BN¹¹⁺ at a bond length of 0.15: a lower bound from the local energy, built term by term

An electron moves around two fixed nuclei on the z axis: A, of charge 7, at z = −0.075, and B, of charge 5, at z = 0.075. Its distances are a from A and b from B. E is the ground-state energy. In atomic units, without the constant Coulomb energy between A and B,
  H = −∇²/2 + V, with V = −7/a − 5/b.
A large variational calculation gives E ≈ −54.5674 (computed), and the continuum starts at 0. The task is to prove a lower bound without a basis set.

The configurations are |a − b| ≤ 0.15 ≤ a + b. Let c = (a² + b² − 0.0225)/(2ab), the cosine of the angle between the directions to A and B. The lowest state is unique and has no nodes, so it is a function of a and b. With Δ = ∇²,
  |∇a|² = 1, |∇b|² = 1, ∇a·∇b = c, Δa = 2/a, Δb = 2/b.

The local energy of φ = exp(−S) is
  W = Hφ/φ = V + ΔS/2 − |∇S|²/2.
For any state ψ of this form, integration by parts gives ⟨ψ|H − W|ψ⟩ = ∫|∇ψ − ψ∇φ/φ|²/2 ≥ 0, so E ≥ inf W (Barta's inequality). Here S must be finite inside the region. It may have cusps, but no kink across a surface, which would add a delta function to W. W is concave in the coefficients of S, so optimizing them is a convex problem with one constraint for each configuration, and only a few constraints are active. Adding a multiple of f to S changes W at the rate Δf/2 − ∇S·∇f. It can raise the best bound by at most its coefficient times the sum of these rates, weighted by the active constraints' Lagrange multipliers. Limits are for ε → 0⁺. Where W diverges, the constraint is that its leading coefficient is not negative, and the rates are those of that coefficient. The rates use the printed coefficients. Multipliers and optimized values are only computed. The multipliers add up to 1, apart from those where W diverges, and negligible ones are left out. “Proved” means that W ≥ the bound, with its denominators cleared, was verified rigorously for all configurations by Bernstein subdivision. Proved bounds are rounded down, and the gaps and their percentages come from the bounds and E as printed.

Start with S = αa + βb, for which
  W = (α − 7)/a + (β − 5)/b − α²/2 − β²/2 − αβc.
With β = 5 and α = 7, E ≥ −72 is proved, which leaves a gap of 17 to the computed E.
At the optimum, the active constraints are:
  (1) a = 0.2, b = 0.35 (on the axis, on the side of A): W = −α²/2 − αβ − β²/2 + 5α + 20β/7 − 345/7, multiplier 1
  (2) a = 0.15 + ε, b = ε (at B): εW → β − 5, multiplier 9.1
  (3) a = ε, b = 0.15 + ε (at A): εW → α − 7, multiplier 7
Constraint (1) lies on a = b − 0.15, where
  W = (β − 5)/b − (α + β)²/2 + 20(α − 7)/(20b − 3).

Each new term comes from a scan of simple ones, with constants sized from the variational wave function. Every candidate in turn is added, with all the coefficients roughly optimized, and one is picked by how much of the gap it closes, with a penalty for a long Δf. The other candidates shown are sampled afterwards, favouring those that gain, but leaving out any that beat it or nearly tie. Pairs of the candidates shown are tried too, though some may be skipped. A pair is kept only if it looks clearly better than those tried that include the term picked and have no tiny coefficient. The search also tries dropping a term that it added earlier, or changing any constant in it. These tries are reported only when they are adopted.

Round 1. About 55 candidates are tried for a term γf, including these:
  f = (a − b)², Δf = 12 − 4a/b − 4b/a − 4c.
  f = ln(0.01 + a²), Δf = 6/(0.01 + a²) − 4a²/(0.01 + a²)².
  f = (a − b)⁴, Δf = 8(a − b)³/a − 8(a − b)³/b + 24(1 − c)(a − b)².
  f = a², Δf = 6. It makes ε²W → −2γ² at a = 1/ε + 0.15, b = 1/ε, so γ = 0.
With all the coefficients optimized again:
  f | rates at (1), (2), (3) | weighted sum | best γ | bound
  (a − b)² | −0.64, −0.3, −0.3 | −5.5 | −4.6 | −56.3
  ln(0.01 + a²) | −68, 0, 0 | −68 | no gain (meaning under about 1% of what is left to gain)
  (a − b)⁴ | −0.029, −0.014, −0.014 | −0.25 | −100 | −60.9
Keep (a − b)², so that S = αa + βb + γ(a − b)².
With γ = −4.6, β = 3.8 and α = 6, E ≥ −56.36 is proved, which leaves a gap of 1.8.
At the optimum, the active constraints are:
  (1) a = 0.106, b = 0.177 (on the side of A): multiplier 0.83
  (2) a = 0.216, b = 0.066 (on the axis, on the side of B): multiplier 0.17
Constraint (2) lies on a = 0.15 + b, where
  W = (10β − 3γ − 50)/(10b) − (α + β)²/2 + 2(10α + 3γ − 70)/(3 + 20b).

Round 2. About 50 candidates are tried for a term δf, including these:
  f = ln(a + b), Δf = 2/(a(a + b)) + 2/(b(a + b)) − 2(1 + c)/(a + b)².
  f = ln(0.35 − a + b), Δf = −2/(a(0.35 − a + b)) + 2/(b(0.35 − a + b)) + 2(c − 1)/(0.35 − a + b)².
  f = ln(0.1 + ab), Δf = 2a/(b(0.1 + ab)) + 2b/(a(0.1 + ab)) + 2c/(0.1 + ab) − a²/(0.1 + ab)² − b²/(0.1 + ab)² − 2abc/(0.1 + ab)².
  f = ln(0.1 + a + b), Δf = 2/(a(0.1 + a + b)) + 2/(b(0.1 + a + b)) − 2(1 + c)/(0.1 + a + b)².
  f = (a − b)²/(0.01 + (a − b)²).
  f = 1/(a² + b²), Δf = −12/(a² + b²)² + 8a²/(a² + b²)³ + 8b²/(a² + b²)³ + 16abc/(a² + b²)³.
With all the coefficients optimized again:
  f | rates at (1), (2) | weighted sum | best δ | bound
  ln(a + b) | −19, −25 | −20 | −0.054 | −55.28
  ln(0.35 − a + b) | −7.7, 53 | 2.6 | 0.20 | −56.08
  ln(0.1 + ab) | 3.0, 13 | 4.7 | 0.25 | −55.30
  ln(0.1 + a + b) | −10, −13 | −11 | −0.11 | −55.07
  (a − b)²/(0.01 + (a − b)²) | −28, −30 | −28 | −0.0037 | −56.21
  1/(a² + b²) | 2200, 2200 | 2200 | 0.00015 | −55.98
Keep ln(0.1 + a + b), so that S = αa + βb + γ(a − b)² + δ ln(0.1 + a + b).
With δ = −0.114, γ = −4.5, β = 4.11 and α = 6.3, E ≥ −55.09 is proved, which leaves a gap of 0.52.
At the optimum, the active constraints are:
  (1) a = 0.139, b = 0.208 (on the side of A): multiplier 0.6
  (2) a = 0.25, b = 0.1 (on the axis, on the side of B): multiplier 0.28
  (3) a = 0.0395, b = 0.1105 (between A and B, on the side of A): multiplier 0.12
  (4) a = 0.15 + ε, b = ε (at B): εW → β − 0.3γ + 4δ − 5, multiplier 0.28
Constraint (3) lies on a = 0.075 + 0.5ℓ, b = 0.075 − 0.5ℓ for some ℓ, where
  W = 4γ + 40(α + 4δ − 7)/(3 + 20ℓ) + 80γℓ/(3 + 20ℓ) + 40(β + 4δ − 5)/(3 − 20ℓ) − 80γℓ/(3 − 20ℓ) − (α − β + 4γℓ)²/2.

Round 3. About 50 candidates are tried for a term ηf, including these:
  f = a²/(0.03 + a²), Δf = 6/(0.03 + a²) − 14a²/(0.03 + a²)² + 8a⁴/(0.03 + a²)³.
  f = (a − b)³, Δf = −6a²/b + 30a + 6b²/a − 30b − 12ac + 12bc.
  f = ln(a + b).
  f = a/(0.5 + b), Δf = 2/(a(0.5 + b)) − 2a/(b(0.5 + b)²) − 2c/(0.5 + b)² + 2a/(0.5 + b)³.
  f = ln(0.25 + a − b), Δf = 2/(a(0.25 + a − b)) − 2/(b(0.25 + a − b)) + 2(c − 1)/(0.25 + a − b)².
With all the coefficients optimized again:
  f | rates at (1), (2), (3), (4) | weighted sum | best η | bound
  a²/(0.03 + a²) | −13, −16, 76, 0 | −3.2 | no gain
  (a − b)³ | −0.11, −0.41, −0.71, −0.068 | −0.29 | −1.8 | −54.72
  ln(a + b) | −28, −33, 230, 6.7 | 3.4 | 0.017 | −55.02
  a/(0.5 + b) | −2.57, −11.5, 37.3, −0.6 | −0.45 | −0.068 | −55.06
  ln(0.25 + a − b) | −2.0, −15, −10, −2.5 | −7.3 | −0.050 | −54.75
Keep (a − b)³, so that S = αa + βb + γ(a − b)² + δ ln(0.1 + a + b) + η(a − b)³.
With η = −1.8, δ = −0.117, γ = −4.44, β = 4.085 and α = 6.287, E ≥ −54.722 is proved, which leaves a gap of 0.15.
At the optimum, the active constraints are:
  (1) a = 0.125, b = 0.222 (on the side of A): multiplier 0.65
  (2) a = 0.217, b = 0.134 (on the side of B): multiplier 0.25
  (3) a = 0.116, b = 0.034 (between A and B, on the side of B): multiplier 0.07
  (4) a = 0.026, b = 0.124 (between A and B, on the side of A): multiplier 0.03

Round 4. About 45 candidates are tried for a term ζf, including these:
  f = b/(0.5 + a), Δf = 2/(b(0.5 + a)) − 2b/(a(0.5 + a)²) − 2c/(0.5 + a)² + 2b/(0.5 + a)³.
  f = (a − b)⁵, Δf = 10(a − b)⁴/a − 10(a − b)⁴/b + 40(1 − c)(a − b)³.
  f = 1/(a + b), Δf = −9/(200ab(a + b)³).
  f = ab, Δf = 2a/b + 2b/a + 2c. It makes ε²W → −2ζ² at a = 1/ε + 0.15, b = 1/ε, so ζ = 0.
  f = a/(0.5 + b).
  f = (a − b)⁴.
  f = a/(a + b), Δf = 2/(a(a + b)) − 2(2 + c)/(a + b)² − 2a/(b(a + b)²) + 4a(1 + c)/(a + b)³.
With all the coefficients optimized again:
  f | rates at (1), (2), (3), (4) | weighted sum | best ζ | bound
  b/(0.5 + a) | −6.4, −1.4, 51, 12 | −0.58 | −0.13 | −54.711
  (a − b)⁵ | −0.0032, 0.0024, 0.017, −0.027 | −0.0011 | −10 | −54.709
  1/(a + b) | 120, 120, −1700, −2100 | −74 | −0.00080 | −54.668
  a/(0.5 + b) | −1.8, −6.8, 6.9, 57 | −0.68 | −0.14 | −54.707
  (a − b)⁴ | 0.017, 0.015, 0.11, 0.14 | 0.027 | 3.1 | −54.644
  a/(a + b) | −2.3, 0.69, −140, 180 | −5.7 | no gain
Keep (a − b)⁴, so that S = αa + βb + γ(a − b)² + δ ln(0.1 + a + b) + η(a − b)³ + ζ(a − b)⁴.
With ζ = 3, η = −1.63, δ = −0.118, γ = −4.447, β = 4.079 and α = 6.289, E ≥ −54.648 is proved, which leaves a gap of 0.081.
At the optimum, the active constraints are:
  (1) a = 0.225, b = 0.124 (on the side of B): multiplier 0.517
  (2) a = 0.147, b = 0.202 (on the side of A): multiplier 0.27
  (3) a = 0.048, b = 0.102 (between A and B, on the side of A): multiplier 0.11
  (4) a = 0.1, b = 0.25 (on the axis, on the side of A): multiplier 0.1
  (5) a = 0.125, b = 0.025 (between A and B, on the side of B): multiplier 0.003
  (6) a = ε, b = 0.15 + ε (at A): εW → α − 0.3γ + 4δ − 0.0135ζ + 0.0675η − 7, multiplier 0.7

Round 5. About 45 candidates are tried for a term κf, including these:
  f = a²/(0.05 + a), Δf = 6/(0.05 + a) − 6a/(0.05 + a)² + 2a²/(0.05 + a)³.
  f = ln(a + b).
  f = ln(0.03 + ab), Δf = 2a/(b(0.03 + ab)) + 2b/(a(0.03 + ab)) + 2c/(0.03 + ab) − a²/(0.03 + ab)² − b²/(0.03 + ab)² − 2abc/(0.03 + ab)².
  f = a/(a + b).
The rates are left out, because not all their weighted sums are reliable.
With all the coefficients optimized again:
  f | best κ | bound
  a²/(0.05 + a) | no gain
  ln(a + b) | 0.017 | −54.590
  ln(0.03 + ab) | −0.011 | −54.634
  a/(a + b) | no gain
Keep ln(a + b), so that S = αa + βb + γ(a − b)² + δ ln(0.1 + a + b) + η(a − b)³ + ζ(a − b)⁴ + κ ln(a + b).
With κ = 0.018, ζ = 3, η = −1.63, δ = −0.154, γ = −4.443, β = 4.1071 and α = 6.3166, E ≥ −54.591 is proved, which leaves a gap of 0.024.
At the optimum, the active constraints are:
  (1) a = 0.183, b = 0.237 (on the side of A): multiplier 0.6594
  (2) a = 0.069, b = 0.123 (on the side of A): multiplier 0.15
  (3) a = 0.146, b = 0.045 (on the side of B): multiplier 0.13
  (4) a = 0.02, b = 0.17 (on the axis, on the side of A): multiplier 0.03
  (5) a = 0.26, b = 0.16 (on the side of B): multiplier 0.03
  (6) a = 0.15, b = 0.3 (on the axis, on the side of A): multiplier 0.0006

Round 6. About 40 candidates are tried for a term νf, including these:
  f = ln(0.2 − a + b), Δf = −2/(a(0.2 − a + b)) + 2/(b(0.2 − a + b)) + 2(c − 1)/(0.2 − a + b)².
  f = a². It makes ε²W → −2ν² at a = 1/ε + 0.15, b = 1/ε, so ν = 0.
  f = (a − b)⁵.
  f = ln(0.2 + a − b), Δf = 2/(a(0.2 + a − b)) − 2/(b(0.2 + a − b)) + 2(c − 1)/(0.2 + a − b)².
  f = ln(0.02 + b²), Δf = 6/(0.02 + b²) − 4b²/(0.02 + b²)².
With all the coefficients optimized again:
  f | rates at (1), (2), (3), (4), (5), (6) | weighted sum | best ν | bound
  ln(0.2 − a + b) | −5.6, −29, 63, −130, 9.6, −9.5 | −3.5 | −0.0020 | −54.5846
  (a − b)⁵ | −0.00069, −0.0035, 0.011, 0.11, 0.0018, 0.0084 | 0.0038 | 4.0 | −54.5764
  ln(0.2 + a − b) | −6.9, −35, −62, 880, −9.9, 67 | 8.3 | 0.0022 | −54.5807
  ln(0.02 + b²) | −33, 45, 110, −29, −23, −42 | −2.3 | no gain
Keep (a − b)⁵, so that S = αa + βb + γ(a − b)² + δ ln(0.1 + a + b) + η(a − b)³ + ζ(a − b)⁴ + κ ln(a + b) + ν(a − b)⁵.
With ν = 4, κ = 0.018, ζ = 3.3, η = −1.713, δ = −0.1544, γ = −4.443, β = 4.10642 and α = 6.3174, E ≥ −54.5769 is proved, which leaves a gap of 0.0095.

In all, S = 6.3174a + 4.10642b − 4.443(a − b)² − 0.1544 ln(0.1 + a + b) − 1.713(a − b)³ + 3.3(a − b)⁴ + 0.018 ln(a + b) + 4(a − b)⁵
gives E ≥ −54.5769. The gap is 0.054% of the first one, and 0.017% of the binding energy. Optimized, all the terms give −54.5764, and leaving out one that was added earlier would give:
  without (a − b)²: −59.8
  without ln(0.1 + a + b): −54.85
  without (a − b)³: −54.79
  without (a − b)⁴: −54.655
  without ln(a + b): −54.631